What an optimal T2′ certificate looks like

Example 1: NC···CH₃···PH₂ with C1 2.72 Å from C5 and 1.93 Å from P (doublet), in 6-31G

The reacting complex NC···CH₃···PH₂, with C1 2.72 Å from C5 and 1.93 Å from P, in a straight line. Its nuclei are fixed at these points, in Å:
C1 −0.055 0 0.287
H2 0.673 0.753 0.025
H3 0.242 −1.003 0.017
H4 −1.063 0.249 −0.009
C5 −0.001 0 −2.432
N 0.021 0 −3.57
P −0.093 0 2.217
H8 0.865 1 2.29
H9 0.865 −1 2.29
We keep 23 electrons in 42 localized ROHF/6-31G orbitals of the doublet, and freeze 16 core electrons. Filled in Hartree–Fock: 1 = σ(C1–H2), 2 = σ(C1–H3), 3 = σ(C1–H4), 4 = σ(C1–P), 5 = σ(C5–N), 6 = π(C5–N), 7 = π′(C5–N), 8 = sp(N), 9 = sp(P), 10 = σ(P–H8), 11 = σ(P–H9). Half filled: 12 = sp(C5). Empty: 13 = σ*(C1–H2), 14 = σ*(C1–H3), 15 = σ*(C1–H4), 16 = σ*(C1–P), 17 = σ*(C5–N), 18 = π*(C5–N), 19 = π*′(C5–N), 20 = σ*(P–H8), 21 = σ*(P–H9). Outer (empty, and beyond the valence shells): 22–25 = s, px, py, pz on C1; 26 = s on H2; 27 = s on H3; 28 = s on H4; 29–32 = s, px, py, pz on C5; 33–36 = s, px, py, pz on N; 37–40 = s, px, py, pz on P; 41 = s on H8; 42 = s on H9.

H is the Hamiltonian in these orbitals, defined by its integrals rounded to doubles, and E₀ is its lowest doublet energy, in this finite basis and not the continuum. Energies are in millihartree, measured from the Hartree–Fock energy, rounded to −473.54932 hartree. Hartree–Fock means the solution that our iterations reach, which need not be the lowest. Bounds are proved, rounding errors included, and other numbers are only computed. The bounds are rounded outwards, and the windows between them come from the printed numbers. A solve can stop short of its optimum, usually by under 0.1 millihartree, so two solves of the same program can differ slightly.

A lower bound L comes from a semidefinite program that writes H − L as a sum of squares, plus terms that vanish at this electron number and spin. The P, Q and G conditions supply the squares O†O in which O is a sum of terms a_p a_q (P), of terms a†_p a†_q (Q), or of terms a†_p a_q and a constant (G). The T2′ condition supplies (C + u)†(C + u) + (C + v)(C + v)†, whose three-body parts cancel. Here C is a sum of cubic terms a†_p a_q a_r, and u and v are sums of single annihilators. We take the state with S_z = S, and use the terms of T2′ that change S_z by ½. The dual program minimizes the energy over one- and two-electron density matrices that give the vanishing terms a zero mean and no allowed square a negative one. No real state need have these relaxed density matrices. A square's mean is a quadratic form in its coefficients, so each condition says that this form's matrix has no negative eigenvalue. To write it, we normal-order the terms with respect to Hartree–Fock, and count distinct products of spin-orbital operators as orthonormal.

An upper bound comes from a trial state, for which we try two or more choices of orbitals and starting point, suggested by a rough solve with T2′, and keep the most promising. Apart from the bound, we compute the state's second-order perturbation correction, from a random sample of its terms if there are too many to sum. After the rough solve, each solve starts near the trial state's density matrices or from an earlier solution, so a relaxed value that hardly affects the lower bound can stay too close to the trial state's.

A selected-CI trial state of about 1 million determinants in localized orbitals gives E₀ ≤ −396.7, and second-order perturbation theory would lower its energy by 11.5. P, Q and G give E₀ ≥ −528.8, so the window between the bounds is 132.1 wide. Adding T2′ gives E₀ ≥ −413.2, a window of 16.5.

Where the energy is. The pair energy of two occupied orbitals is the mean of the terms of H that move an electron from each into the empty orbitals.
pair (a selection) | in the trial state | relaxed, with P, Q and G | relaxed, with T2′ too
2,2: σ(C1–H3), σ(C1–H3) | −17.4 | −23.1 | −18.0
5,7: σ(C5–N), π′(C5–N) | −14.9 | −20.2 | −15.5
6,7: π(C5–N), π′(C5–N) | −35.0 | −41.5 | −36.0
7,7: π′(C5–N), π′(C5–N) | −23.3 | −25.4 | −23.6
8,8: sp(N), sp(N) | −12.0 | −19.2 | −12.5
10,10: σ(P–H8), σ(P–H8) | −16.6 | −20.5 | −17.2

Where the slack is. The certificate isn't unique, since a conserved quantity such as N̂ times an annihilator can be moved between C and u and v. We move all of those out of C, which makes its coefficients traceless. A block's weight is the sum of its squared coefficients, its rank counts its orthogonal squares that weigh over 1 millihartree, and its slack is the mean of its squares in the trial state. The slacks add up to the window, apart from rounding. With T2′, the ranks can depend on how many squares our solver starts with, and need not be what the optimum requires. With P, Q and G alone:
block | rank | weight | slack
same-spin P | 609 | 27000 | 8.45
opposite-spin P | 726 | 35000 | 18.32
same-spin Q | 10 | 200 | 0.63
opposite-spin Q | 37 | 2900 | 10.97
spin-conserving G | 474 | 50000 | 78.03
spin-flip G | 320 | 14000 | 15.55
With T2′:
block | rank | weight | slack
same-spin P | 170 | 3200 | 0.04
opposite-spin P | 210 | 9400 | 0.28
same-spin Q | 2 | 9.6 | 0.00
opposite-spin Q | 6 | 550 | 0.23
spin-conserving G | 54 | 3800 | 2.02
spin-flip G | 47 | 480 | 0.01
T2′ | 92 | 59000 | 13.85

Dressed annihilators. The Hartree–Fock state is annihilated by a_s if s is empty and by a†_s if s is filled. So call a_s the leading term of s, in u if s is empty and in v if it is filled. Let Z be the Gram matrix of the T2′ squares' coefficients, and let W be its block on the leading terms. Column s of Z W⁻¹ defines a square τ_s with the coefficient 1 on the leading term of s and 0 on the other leading terms. Here W is nearly singular, so in forming the τ_s we don't count the leading terms of 9↓ and 12↓. With no repulsion, W could be f − μ on the empty orbitals and μ − f on the filled ones, for the Fock matrix f and a Fermi level μ. The table compares them, for the valence orbitals and one outer orbital of each type. It then gives, in thousandths, the trial state's mean of the leading term's square alone (n_s or 1 − n_s, for one spin), its mean of τ_s, and the mean of τ_s at the relaxed density matrices of P, Q and G, where a negative value is a violation. We start the solver with each W_ss near |f_ss − μ|. We stop it once the bound has settled, so a W_ss that hardly affects the bound can still be well off its optimal value.
orbital (a selection) | f_ss | W_ss | leading term alone | τ_s | τ_s, relaxed
1↑ σ(C1–H2) | −706 | 371 | 13.0 | 0.84 | −9.0
1↓ σ(C1–H2) | −702 | 256 | 13.3 | 0.98 | −10.6
2↑ σ(C1–H3) | −705 | 372 | 13.1 | 0.82 | −9.1
2↓ σ(C1–H3) | −701 | 255 | 13.3 | 0.97 | −9.5
3↑ σ(C1–H4) | −700 | 366 | 13.0 | 0.80 | −8.7
3↓ σ(C1–H4) | −696 | 250 | 13.3 | 1.03 | −8.7
4↑ σ(C1–P) | −610 | 292 | 18.8 | 1.50 | −13.9
4↓ σ(C1–P) | −597 | 181 | 20.4 | 2.63 | −16.9
5↑ σ(C5–N) | −1256 | 787 | 8.6 | 0.39 | −6.5
5↓ σ(C5–N) | −1208 | 636 | 13.3 | 0.76 | −8.8
6↑ π(C5–N) | −530 | 202 | 41.0 | 1.18 | −9.2
6↓ π(C5–N) | −504 | 68 | 44.6 | 1.87 | 2.9
7↑ π′(C5–N) | −530 | 202 | 41.0 | 1.18 | −9.3
7↓ π′(C5–N) | −504 | 68 | 44.6 | 1.94 | 2.8
8↑ sp(N) | −679 | 226 | 13.8 | 1.06 | −14.9
8↓ sp(N) | −651 | 151 | 46.6 | 3.09 | −17.0
9↑ sp(P) | −484 | 202 | 12.3 | 1.69 | −9.7
9↓ sp(P) | −482 | 94 | 12.9 | – | –
10↑ σ(P–H8) | −629 | 327 | 13.9 | 0.74 | −7.4
10↓ σ(P–H8) | −629 | 221 | 14.0 | 0.99 | −9.2
11↑ σ(P–H9) | −629 | 328 | 13.9 | 0.75 | −7.4
11↓ σ(P–H9) | −628 | 221 | 13.9 | 0.99 | −9.2
12↑ sp(C5) | −633 | 203 | 22.6 | 2.23 | −15.5
12↓ sp(C5) | 2 | 23 | 56.9 | – | –
13↑ σ*(C1–H2) | 613 | 475 | 10.2 | 0.47 | −3.4
13↓ σ*(C1–H2) | 614 | 603 | 10.2 | 0.41 | −3.5
14↑ σ*(C1–H3) | 611 | 475 | 10.2 | 0.46 | −3.4
14↓ σ*(C1–H3) | 612 | 602 | 10.2 | 0.41 | −3.5
15↑ σ*(C1–H4) | 615 | 481 | 10.2 | 0.46 | −3.6
15↓ σ*(C1–H4) | 616 | 607 | 10.2 | 0.41 | −3.6
16↑ σ*(C1–P) | 300 | 202 | 19.6 | 1.55 | −14.7
16↓ σ*(C1–P) | 305 | 335 | 19.0 | 0.96 | −12.2
17↑ σ*(C5–N) | 1070 | 894 | 9.5 | 0.41 | −6.3
17↓ σ*(C5–N) | 1124 | 1044 | 6.9 | 0.26 | −4.1
18↑ π*(C5–N) | 239 | 138 | 47.4 | 1.89 | −25.3
18↓ π*(C5–N) | 285 | 274 | 36.1 | 0.84 | −15.2
19↑ π*′(C5–N) | 239 | 138 | 47.4 | 1.90 | −25.3
19↓ π*′(C5–N) | 285 | 274 | 36.1 | 0.84 | −15.2
20↑ σ*(P–H8) | 393 | 294 | 14.1 | 0.75 | −7.1
20↓ σ*(P–H8) | 393 | 431 | 14.1 | 0.56 | −6.4
21↑ σ*(P–H9) | 393 | 294 | 14.1 | 0.75 | −7.2
21↓ σ*(P–H9) | 393 | 431 | 14.0 | 0.56 | −6.4
22↑ outer s(C1) | 1362 | 1212 | 0.8 | 0.12 | −0.4
23↑ outer px(C1) | 749 | 661 | 2.2 | 0.27 | −1.6
26↑ outer s(H2) | 911 | 792 | 1.2 | 0.17 | −0.3
33↑ outer s(N) | 1557 | 1323 | 3.4 | 0.16 | −0.4
34↑ outer px(N) | 975 | 776 | 2.6 | 0.19 | −1.1
37↑ outer s(P) | 604 | 493 | 1.8 | 0.21 | −0.1
38↑ outer px(P) | 450 | 366 | 2.7 | 0.34 | −0.7

Off the diagonal, for spin up:
orbitals (a selection) | f_st | W_st
5,8 (occupied) | −183 | 145
9,11 (occupied) | −113 | 103
1,2 (occupied) | −103 | 86
1,3 (occupied) | −102 | 86
15,28 (empty) | 405 | 344
21,42 (empty) | 327 | 275
20,41 (empty) | 325 | 275
17,32 (empty) | 280 | 240

Double excitations. If the state has the amplitude t on the excitation i↑ j↓ → a↑ b↓, then to first order τ_a needs the term −t a†_b↓ a_j↓ a_i↑ and τ_i the term t a†_j↓ a_b↓ a_a↑, in order to vanish on it. First-order perturbation theory with the diagonal of f gives t = −(ai|bj)/Δ, where Δ = f_aa + f_bb − f_ii − f_jj. The trial state's counterpart is ⟨a†_a↑ a†_b↓ a_j↓ a_i↑⟩.
i,j → a,b (a selection) | (ai|bj) | Δ | first-order t | trial state | coefficient in τ_a | in τ_i
3,3 → 15,15: σ(C1–H4), σ(C1–H4) → σ*(C1–H4), σ*(C1–H4) | 156 | 2627 | −0.059 | −0.080 | 0.075 | −0.067
4,4 → 16,16: σ(C1–P), σ(C1–P) → σ*(C1–P), σ*(C1–P) | 121 | 1812 | −0.067 | −0.093 | 0.100 | −0.095
5,7 → 17,19: σ(C5–N), π′(C5–N) → σ*(C5–N), π*′(C5–N) | 112 | 3115 | −0.036 | −0.033 | 0.031 | −0.037
6,5 → 18,17: π(C5–N), σ(C5–N) → π*(C5–N), σ*(C5–N) | 112 | 3101 | −0.036 | −0.033 | 0.038 | −0.041
6,7 → 18,19: π(C5–N), π′(C5–N) → π*(C5–N), π*′(C5–N) | 130 | 1558 | −0.083 | −0.075 | 0.090 | −0.092
7,5 → 19,12: π′(C5–N), σ(C5–N) → π*′(C5–N), sp(C5) | 49 | 1979 | −0.025 | −0.034 | 0.040 | −0.045
7,6 → 18,19: π′(C5–N), π(C5–N) → π*(C5–N), π*′(C5–N) | 16 | 1558 | −0.010 | −0.035 | 0.026 | −0.028
7,7 → 19,19: π′(C5–N), π′(C5–N) → π*′(C5–N), π*′(C5–N) | 162 | 1558 | −0.104 | −0.123 | 0.125 | −0.135
7,8 → 19,12: π′(C5–N), sp(N) → π*′(C5–N), sp(C5) | −50 | 1422 | 0.035 | 0.065 | −0.032 | 0.050
8,8 → 19,19: sp(N), sp(N) → π*′(C5–N), π*′(C5–N) | 63 | 1854 | −0.034 | −0.041 | 0.058 | −0.061
9,9 → 16,16: sp(P), sp(P) → σ*(C1–P), σ*(C1–P) | 38 | 1571 | −0.024 | −0.033 | 0.038 | −0.039
10,10 → 20,20: σ(P–H8), σ(P–H8) → σ*(P–H8), σ*(P–H8) | 134 | 2044 | −0.066 | −0.094 | 0.085 | −0.087
11,11 → 21,21: σ(P–H9), σ(P–H9) → σ*(P–H9), σ*(P–H9) | 133 | 2043 | −0.065 | −0.094 | 0.085 | −0.087
12,6 → 18,12: sp(C5), π(C5–N) → π*(C5–N), sp(C5) | 31 | 1378 | −0.022 | −0.072 | 0.081 | −0.092

Other terms. These are the largest coefficients of a†_p↓ a_q↓ a_r↑ in some of the τ_s for spin up. Before each we give the integral (sr|pq), to which its product with a†_s contributes.

τ_8, led by sp(N):
p,q,r | (sr|pq) | coefficient
8,12,8: sp(N), sp(C5), sp(N) | 84 | −0.20
36,36,8: outer pz(N), outer pz(N), sp(N) | 511 | −0.16
5,8,8: σ(C5–N), sp(N), sp(N) | 26 | −0.13
33,36,8: outer s(N), outer pz(N), sp(N) | −90 | 0.13
8,8,8: sp(N), sp(N), sp(N) | 744 | −0.12
33,12,33: outer s(N), sp(C5), outer s(N) | 13 | −0.12
33,8,36: outer s(N), sp(N), outer pz(N) | −54 | 0.12
33,33,8: outer s(N), outer s(N), sp(N) | 556 | −0.11

τ_12, led by sp(C5):
p,q,r | (sr|pq) | coefficient
5,12,12: σ(C5–N), sp(C5), sp(C5) | 24 | −0.28
29,12,29: outer s(C5), sp(C5), outer s(C5) | 56 | −0.26
29,12,32: outer s(C5), sp(C5), outer pz(C5) | 42 | −0.19
8,12,12: sp(N), sp(C5), sp(C5) | −56 | 0.16
29,32,12: outer s(C5), outer pz(C5), sp(C5) | 82 | −0.15
32,17,32: outer pz(C5), σ*(C5–N), outer pz(C5) | −34 | 0.13
19,12,19: π*′(C5–N), sp(C5), π*′(C5–N) | 46 | −0.13
18,12,18: π*(C5–N), sp(C5), π*(C5–N) | 46 | −0.13

τ_16, led by σ*(C1–P):
p,q,r | (sr|pq) | coefficient
9,9,4: sp(P), sp(P), σ(C1–P) | −77 | −0.17
16,16,16: σ*(C1–P), σ*(C1–P), σ*(C1–P) | 460 | 0.14
4,16,4: σ(C1–P), σ*(C1–P), σ(C1–P) | 121 | 0.12
1,1,4: σ(C1–H2), σ(C1–H2), σ(C1–P) | 116 | 0.12
2,2,4: σ(C1–H3), σ(C1–H3), σ(C1–P) | 115 | 0.12
21,21,4: σ*(P–H9), σ*(P–H9), σ(C1–P) | −57 | −0.12
20,20,4: σ*(P–H8), σ*(P–H8), σ(C1–P) | −57 | −0.12
11,11,4: σ(P–H9), σ(P–H9), σ(C1–P) | −55 | −0.11

τ_20, led by σ*(P–H8):
p,q,r | (sr|pq) | coefficient
41,41,20: outer s(H8), outer s(H8), σ*(P–H8) | 450 | 0.18
10,10,20: σ(P–H8), σ(P–H8), σ*(P–H8) | 519 | 0.17
20,20,20: σ*(P–H8), σ*(P–H8), σ*(P–H8) | 500 | 0.15
10,10,9: σ(P–H8), σ(P–H8), sp(P) | 55 | 0.15
41,41,9: outer s(H8), outer s(H8), sp(P) | 43 | 0.13
10,10,10: σ(P–H8), σ(P–H8), σ(P–H8) | −76 | −0.11
41,41,10: outer s(H8), outer s(H8), σ(P–H8) | −147 | −0.10
20,20,9: σ*(P–H8), σ*(P–H8), sp(P) | 35 | 0.10

How the squares rebuild H. The term a†_s↑ a†_p↓ a_q↓ a_r↑ has the coefficient (sr|pq) in H. The T2′ squares supply it through products of a cubic term with a single operator from u or v, which can carry any of the four indices, and through products of two cubic terms. Up to rounding, the parts in each row add up to the integral.
integral (a selection) | value | single s | single r | single p | single q | two cubic terms | P | Q and G
(1,13|1,13) | 156 | 24 | 39 | 15 | 50 | −2 | 13 | 18
(1,26|13,26) | −74 | −13 | −23 | 0 | −28 | 2 | −12 | −1
(5,6|5,6) | 81 | 28 | 7 | 23 | 3 | 7 | 0 | 13
(5,7|17,19) | 55 | 16 | 9 | 6 | 15 | 9 | 0 | 0
(5,12|7,19) | 49 | 18 | −2 | 3 | 10 | 8 | 0 | 12
(6,8|6,8) | 48 | −2 | 10 | 3 | 9 | −3 | 0 | 32
(7,19|7,19) | 162 | 28 | 21 | 10 | 35 | 30 | 1 | 37
(7,19|8,12) | −50 | −11 | −6 | −4 | 0 | −16 | 0 | −12
(7,19|12,17) | −55 | −5 | −3 | 0 | −26 | −11 | 0 | −11
(11,42|21,42) | −77 | −10 | −32 | −1 | −26 | 2 | −9 | −1
(14,27|14,27) | 85 | −4 | −9 | −3 | 0 | −6 | 106 | 0
(29,30|29,30) | 77 | −2 | 1 | 0 | 3 | 11 | 64 | 0

Example 2: the propargyl radical with its C3–H5 and C3–H6 bonds stretched to 1.40 Å, in STO-3G

The definitions and methods carry over from above, with every symbol now referring to this example.

The propargyl radical (C₃H₃, SMILES C#C[CH2], with its heavy atoms numbered from the left), with its C3–H5 and C3–H6 bonds stretched from 1.07 to 1.40 Å. Its nuclei are fixed at these points, in Å:
C1 0 0 1.346
C2 0 0 0.127
C3 0 0 −1.225
H4 0 0 2.394
H5 0 1.204 −1.939
H6 0 −1.204 −1.939
We keep 15 electrons in 15 localized ROHF/STO-3G orbitals of the doublet, and freeze 6 core electrons. Filled in Hartree–Fock: 1 = σ(C1–C2), 2 = πx(C1–C2), 3 = πy(C1–C2), 4 = σ(C1–H4), 5 = σ(C2–C3), 6 = σ(C3–H5), 7 = σ(C3–H6). Half filled: 8 = px(C1) − px(C3). Empty: 9 = σ*(C1–C2), 10 = πx*(C1–C2), 11 = πy*(C1–C2), 12 = σ*(C1–H4), 13 = σ*(C2–C3), 14 = σ*(C3–H5), 15 = σ*(C3–H6).

Energies are in millihartree, measured from the Hartree–Fock energy, rounded to −113.68739 hartree.

A selected-CI trial state of about 500,000 determinants in localized orbitals gives E₀ ≤ −261.9, and second-order perturbation theory would lower its energy by 0.12. P, Q and G give E₀ ≥ −335.5, so the window between the bounds is 73.6 wide. Adding T2′ gives E₀ ≥ −265.3, a window of 3.4.

Where the energy is.
pair (a selection) | in the trial state | relaxed, with P, Q and G | relaxed, with T2′ too
1,3: σ(C1–C2), πy(C1–C2) | −15.7 | −19.0 | −15.9
2,2: πx(C1–C2), πx(C1–C2) | −15.9 | −17.5 | −16.0
2,3: πx(C1–C2), πy(C1–C2) | −23.3 | −28.1 | −23.9
3,3: πy(C1–C2), πy(C1–C2) | −25.2 | −27.0 | −25.4
4,4: σ(C1–H4), σ(C1–H4) | −14.0 | −18.4 | −14.1
6,6: σ(C3–H5), σ(C3–H5) | −27.3 | −30.9 | −27.4

Where the slack is. With P, Q and G alone:
block | rank | weight | slack
same-spin P | 19 | 1400 | 2.44
opposite-spin P | 36 | 2000 | 5.19
same-spin Q | 18 | 970 | 2.56
opposite-spin Q | 38 | 2400 | 8.13
spin-conserving G | 103 | 15000 | 45.81
spin-flip G | 66 | 3300 | 9.38
With T2′:
block | rank | weight | slack
same-spin P | 0 | under 1 | 0.00
opposite-spin P | 4 | 490 | 0.04
same-spin Q | 0 | under 1 | 0.00
opposite-spin Q | 8 | 810 | 0.09
spin-conserving G | 9 | 1400 | 0.72
spin-flip G | 1 | 3.4 | 0.00
T2′ | 30 | 14000 | 2.46

Dressed annihilators.
orbital | f_ss | W_ss | leading term alone | τ_s | τ_s, relaxed
1↑ σ(C1–C2) | −882 | 647 | 9.4 | 0.12 | −3.9
1↓ σ(C1–C2) | −871 | 526 | 10.0 | 0.15 | −6.2
2↑ πx(C1–C2) | −410 | 226 | 33.6 | 0.53 | −7.1
2↓ πx(C1–C2) | −343 | 90 | 67.0 | 1.03 | −16.7
3↑ πy(C1–C2) | −349 | 184 | 43.7 | 0.63 | −9.4
3↓ πy(C1–C2) | −345 | 74 | 46.3 | 1.09 | −3.0
4↑ σ(C1–H4) | −697 | 522 | 10.3 | 0.09 | −5.3
4↓ σ(C1–H4) | −688 | 399 | 11.5 | 0.12 | −6.1
5↑ σ(C2–C3) | −828 | 583 | 9.8 | 0.15 | −7.8
5↓ σ(C2–C3) | −785 | 447 | 11.0 | 0.21 | −9.9
6↑ σ(C3–H5) | −543 | 375 | 29.4 | 0.20 | −8.2
6↓ σ(C3–H5) | −510 | 246 | 34.7 | 0.36 | −10.8
7↑ σ(C3–H6) | −543 | 375 | 29.4 | 0.20 | −8.2
7↓ σ(C3–H6) | −510 | 246 | 34.7 | 0.36 | −10.8
8↑ px(C1) − px(C3) | −294 | 101 | 42.8 | 1.02 | −9.7
8↓ px(C1) − px(C3) | 253 | 105 | 49.0 | 1.26 | −6.9
9↑ σ*(C1–C2) | 1230 | 894 | 10.0 | 0.13 | −6.0
9↓ σ*(C1–C2) | 1238 | 1008 | 9.4 | 0.09 | −5.1
10↑ πx*(C1–C2) | 423 | 189 | 61.0 | 0.87 | −23.7
10↓ πx*(C1–C2) | 496 | 323 | 33.7 | 0.45 | −10.0
11↑ πy*(C1–C2) | 416 | 164 | 46.7 | 0.81 | −6.2
11↓ πy*(C1–C2) | 420 | 269 | 42.1 | 0.53 | −12.6
12↑ σ*(C1–H4) | 768 | 488 | 11.3 | 0.10 | −4.4
12↓ σ*(C1–H4) | 774 | 608 | 10.2 | 0.07 | −3.6
13↑ σ*(C2–C3) | 928 | 603 | 10.9 | 0.17 | −9.0
13↓ σ*(C2–C3) | 962 | 741 | 9.6 | 0.12 | −7.5
14↑ σ*(C3–H5) | 443 | 213 | 34.3 | 0.41 | −9.3
14↓ σ*(C3–H5) | 471 | 343 | 30.5 | 0.24 | −9.1
15↑ σ*(C3–H6) | 443 | 213 | 34.3 | 0.41 | −9.3
15↓ σ*(C3–H6) | 471 | 343 | 30.5 | 0.24 | −9.1

Off the diagonal, for spin up:
orbitals (a selection) | f_st | W_st
5,6 (occupied) | −115 | 96
1,5 (occupied) | −98 | 83
1,4 (occupied) | −97 | 92
6,7 (occupied) | −96 | 76
9,13 (empty) | 281 | 249
11,15 (empty) | −92 | −72
14,15 (empty) | −65 | −42
13,15 (empty) | 54 | 40

Double excitations.
i,j → a,b (a selection) | (ai|bj) | Δ | first-order t | trial state | coefficient in τ_a | in τ_i
1,1 → 9,9: σ(C1–C2), σ(C1–C2) → σ*(C1–C2), σ*(C1–C2) | 125 | 4221 | −0.030 | −0.039 | 0.031 | −0.038
1,2 → 9,10: σ(C1–C2), πx(C1–C2) → σ*(C1–C2), πx*(C1–C2) | 101 | 2951 | −0.034 | −0.037 | 0.031 | −0.043
1,3 → 11,9: σ(C1–C2), πy(C1–C2) → πy*(C1–C2), σ*(C1–C2) | 33 | 2881 | −0.011 | −0.025 | 0.022 | −0.020
2,1 → 10,9: πx(C1–C2), σ(C1–C2) → πx*(C1–C2), σ*(C1–C2) | 101 | 2942 | −0.034 | −0.037 | 0.031 | −0.043
2,2 → 10,8: πx(C1–C2), πx(C1–C2) → πx*(C1–C2), [px(C1) − px(C3)] | 43 | 1429 | −0.030 | −0.036 | 0.013 | −0.076
2,2 → 10,10: πx(C1–C2), πx(C1–C2) → πx*(C1–C2), πx*(C1–C2) | 134 | 1672 | −0.080 | −0.109 | 0.091 | −0.123
2,3 → 10,11: πx(C1–C2), πy(C1–C2) → πx*(C1–C2), πy*(C1–C2) | 113 | 1598 | −0.071 | −0.070 | 0.060 | −0.088
2,3 → 11,10: πx(C1–C2), πy(C1–C2) → πy*(C1–C2), πx*(C1–C2) | 15 | 1667 | −0.009 | −0.039 | 0.028 | −0.032
3,1 → 9,11: πy(C1–C2), σ(C1–C2) → σ*(C1–C2), πy*(C1–C2) | 33 | 2870 | −0.011 | −0.025 | 0.016 | −0.025
3,1 → 11,9: πy(C1–C2), σ(C1–C2) → πy*(C1–C2), σ*(C1–C2) | 111 | 2874 | −0.039 | −0.044 | 0.041 | −0.048
3,2 → 11,8: πy(C1–C2), πx(C1–C2) → πy*(C1–C2), [px(C1) − px(C3)] | 52 | 1361 | −0.038 | −0.041 | 0.044 | −0.063
3,2 → 11,10: πy(C1–C2), πx(C1–C2) → πy*(C1–C2), πx*(C1–C2) | 113 | 1604 | −0.070 | −0.070 | 0.083 | −0.092
3,3 → 11,11: πy(C1–C2), πy(C1–C2) → πy*(C1–C2), πy*(C1–C2) | 159 | 1530 | −0.104 | −0.147 | 0.134 | −0.156
4,4 → 12,12: σ(C1–H4), σ(C1–H4) → σ*(C1–H4), σ*(C1–H4) | 159 | 2927 | −0.054 | −0.082 | 0.067 | −0.059
5,2 → 13,10: σ(C2–C3), πx(C1–C2) → σ*(C2–C3), πx*(C1–C2) | −52 | 2595 | 0.020 | 0.026 | −0.022 | 0.020
5,5 → 13,13: σ(C2–C3), σ(C2–C3) → σ*(C2–C3), σ*(C2–C3) | 136 | 3503 | −0.039 | −0.053 | 0.050 | −0.050
6,6 → 14,14: σ(C3–H5), σ(C3–H5) → σ*(C3–H5), σ*(C3–H5) | 178 | 1967 | −0.090 | −0.149 | 0.122 | −0.123
8,2 → 10,8: [px(C1) − px(C3)], πx(C1–C2) → πx*(C1–C2), [px(C1) − px(C3)] | 66 | 1313 | −0.050 | −0.129 | 0.092 | −0.103
8,2 → 10,10: [px(C1) − px(C3)], πx(C1–C2) → πx*(C1–C2), πx*(C1–C2) | 37 | 1556 | −0.024 | −0.026 | 0.029 | −0.059
8,3 → 10,11: [px(C1) − px(C3)], πy(C1–C2) → πx*(C1–C2), πy*(C1–C2) | 48 | 1482 | −0.032 | −0.033 | 0.036 | −0.047
8,3 → 11,8: [px(C1) − px(C3)], πy(C1–C2) → πy*(C1–C2), [px(C1) − px(C3)] | 3 | 1308 | −0.002 | −0.046 | 0.024 | −0.035
8,5 → 13,8: [px(C1) − px(C3)], σ(C2–C3) → σ*(C2–C3), [px(C1) − px(C3)] | −34 | 2260 | 0.015 | 0.032 | −0.027 | 0.033
8,7 → 15,8: [px(C1) − px(C3)], σ(C3–H6) → σ*(C3–H6), [px(C1) − px(C3)] | 28 | 1500 | −0.019 | −0.062 | 0.049 | −0.064

Other terms.

τ_2, led by πx(C1–C2):
p,q,r | (sr|pq) | coefficient
12,12,10: σ*(C1–H4), σ*(C1–H4), πx*(C1–C2) | 101 | −0.16
4,4,10: σ(C1–H4), σ(C1–H4), πx*(C1–C2) | 103 | −0.14
2,10,10: πx(C1–C2), πx*(C1–C2), πx*(C1–C2) | 134 | −0.12
5,5,10: σ(C2–C3), σ(C2–C3), πx*(C1–C2) | −118 | 0.11
10,8,10: πx*(C1–C2), [px(C1) − px(C3)], πx*(C1–C2) | 37 | −0.11
13,13,10: σ*(C2–C3), σ*(C2–C3), πx*(C1–C2) | −113 | 0.10
13,10,13: σ*(C2–C3), πx*(C1–C2), σ*(C2–C3) | −18 | 0.09
3,11,10: πy(C1–C2), πy*(C1–C2), πx*(C1–C2) | 113 | −0.09

τ_3, led by πy(C1–C2):
p,q,r | (sr|pq) | coefficient
12,12,11: σ*(C1–H4), σ*(C1–H4), πy*(C1–C2) | 128 | −0.19
4,4,11: σ(C1–H4), σ(C1–H4), πy*(C1–C2) | 131 | −0.18
3,11,11: πy(C1–C2), πy*(C1–C2), πy*(C1–C2) | 159 | −0.16
5,5,11: σ(C2–C3), σ(C2–C3), πy*(C1–C2) | −135 | 0.13
13,13,11: σ*(C2–C3), σ*(C2–C3), πy*(C1–C2) | −132 | 0.12
11,3,11: πy*(C1–C2), πy(C1–C2), πy*(C1–C2) | 159 | −0.10
2,10,11: πx(C1–C2), πx*(C1–C2), πy*(C1–C2) | 113 | −0.09
10,8,11: πx*(C1–C2), [px(C1) − px(C3)], πy*(C1–C2) | 48 | −0.09

τ_6, led by σ(C3–H5):
p,q,r | (sr|pq) | coefficient
14,14,6: σ*(C3–H5), σ*(C3–H5), σ(C3–H5) | 602 | −0.16
6,14,14: σ(C3–H5), σ*(C3–H5), σ*(C3–H5) | 178 | −0.12
6,14,6: σ(C3–H5), σ*(C3–H5), σ(C3–H5) | 1 | 0.12
6,6,6: σ(C3–H5), σ(C3–H5), σ(C3–H5) | 622 | −0.12
14,6,14: σ*(C3–H5), σ(C3–H5), σ*(C3–H5) | 178 | −0.09
14,14,14: σ*(C3–H5), σ*(C3–H5), σ*(C3–H5) | −17 | 0.09
6,6,14: σ(C3–H5), σ(C3–H5), σ*(C3–H5) | 1 | 0.07
8,8,14: [px(C1) − px(C3)], [px(C1) − px(C3)], σ*(C3–H5) | 125 | −0.06

τ_10, led by πx*(C1–C2):
p,q,r | (sr|pq) | coefficient
2,10,2: πx(C1–C2), πx*(C1–C2), πx(C1–C2) | 134 | 0.12
4,4,8: σ(C1–H4), σ(C1–H4), [px(C1) − px(C3)] | 100 | 0.11
10,10,10: πx*(C1–C2), πx*(C1–C2), πx*(C1–C2) | 506 | 0.11
2,8,8: πx(C1–C2), [px(C1) − px(C3)], [px(C1) − px(C3)] | 66 | 0.11
2,2,10: πx(C1–C2), πx(C1–C2), πx*(C1–C2) | 490 | 0.11
14,14,10: σ*(C3–H5), σ*(C3–H5), πx*(C1–C2) | 253 | −0.11
15,15,10: σ*(C3–H6), σ*(C3–H6), πx*(C1–C2) | 253 | −0.11
2,1,9: πx(C1–C2), σ(C1–C2), σ*(C1–C2) | 59 | 0.10

How the squares rebuild H.
integral (a selection) | value | single s | single r | single p | single q | two cubic terms | P | Q and G
(1,2|1,2) | 79 | 22 | 2 | 21 | 3 | 6 | 0 | 24
(1,3|1,3) | 85 | 25 | 5 | 23 | 2 | 8 | 0 | 23
(1,3|9,11) | 63 | 14 | 10 | 15 | 17 | 7 | 0 | 0
(2,8|2,8) | 67 | 25 | −4 | 11 | 7 | 10 | 0 | 17
(2,8|10,8) | 66 | 7 | 3 | 17 | 3 | 29 | 0 | 8
(4,12|4,12) | 159 | 32 | 32 | 23 | 41 | −18 | 18 | 31
(6,14|6,14) | 178 | 44 | 25 | 30 | 42 | −21 | 16 | 42
(8,10|8,10) | 73 | 6 | 15 | −3 | 26 | 12 | 2 | 15